Gap of a frustration-free condensate with 4 modes

N bosons with annihilators a, b, c, d have the Hamiltonian H/N, where H = B₁†B₁ + B₂†B₂ + B₃†B₃ + B₄†B₄ + B₅†B₅ + B₆†B₆ and
B₁ = a² − ac
B₂ = a² − c²
B₃ = ab − c²
B₄ = ac − cd
B₅ = ad − bc
B₆ = bc − c²
Bound the least nonzero level Δ as N → ∞.

All bounds are rounded outwards (lower ones down, upper ones up). The percentage width comes from the printed bounds.

H is a sum of positive terms hᵢⱼ, one for each pair of particles. On monomials in the creation operators it acts by differentiation, and is an integer matrix. Two particles: H = [[4,0,−1,0,0,−2,0], [0,1,0,0,0,−2,0], [−2,0,2,0,0,0,−1], [0,0,0,1,−1,0,0], [0,0,0,−1,2,−2,0], [−2,−1,0,0,−1,6,0], [0,0,−1,0,0,0,1]] on a²,ab,ac,ad,bc,c²,cd; and H = 0 on any other pair. So a pair term has norm at most 7.806.

Upper bounds. A condensate φ on which every B vanishes has zero energy. Move one boson to an eigenvector of the weighted sum of ∇B∇Bᵀ/|φ|². That state is an eigenstate of H/N up to an error of order 1/√N, so each nonzero eigenvalue x is at least Δ. A search for condensates with low x gave these examples. By amplitudes a:b:c:d,
0:1:0:0 has [[1,0,0,0], [0,0,0,0], [0,0,2,0], [0,0,0,0]], x²(x − 1)(x − 2) = 0, so Δ ≤ 1.
0:0:0:1 has [[1,0,0,0], [0,0,0,0], [0,0,1,0], [0,0,0,0]], x²(x − 1)² = 0, so Δ ≤ 1.
0:2:0:3 has [[13,0,−6,0], [0,0,0,0], [−6,0,17,0], [0,0,0,0]]/13, x²(169x² − 390x + 185) = 0, so Δ ≤ (15 − 2√10)/13 ≤ 0.6674.
1:1:1:1 has [[8,0,−8,0], [0,3,−2,−1], [−8,−2,11,−1], [0,−1,−1,2]]/4, x(16x³ − 96x² + 119x − 40) = 0, so Δ ≤ 0.5866.

Lower bounds. H² sums products of pair terms that coincide (≥ 0), share one particle (T) or are disjoint (R ≥ 0). If T + tR ≥ κH for n particles and some fixed t, averaging over the n-subsets of N particles gives T + tR(n − 3)/(N − 3) ≥ κH(N − 2)/(n − 2). For large N the left side is at most H², so Δ ≥ κ/(n − 2).

Lower bounds on Δ as n grows. Knabe's version uses only the n-particle gap ε and the pair term's norm, and the other columns are κ/(n − 2):
n | largest matrix | gap ε of H ≥ | Knabe (ε − 7.806)/(n − 2) | t = 0 | t = 1 | t = 100 | seconds
3 | 16 | 0.8659 | none | fails (≈ −1.3) | fails (≈ −1.3) | fails (≈ −1.3) | 0.02
4 | 30 | 1.454 | none | fails (≈ −0.75) | fails (≈ −0.64) | fails (≈ −0.14) | 0.02
5 | 50 | 1.996 | none | fails (≈ −0.50) | fails (≈ −0.35) | 0.0962 | 0.03
7 | 112 | 2.703 | none | fails (≈ −0.25) | fails (≈ −0.063) | 0.355 | 0.06
10 | 275 | 3.898 | none | fails (≈ −0.082) | 0.132 | 0.519 | 0.3

So 0.519 ≤ Δ ≤ 0.5866, a width of 12% of the upper bound. A worst state (uncertified) at n = 10, t = 100 has mean composition 17:29:14:40%, against 25:25:25:25% for the best condensate above.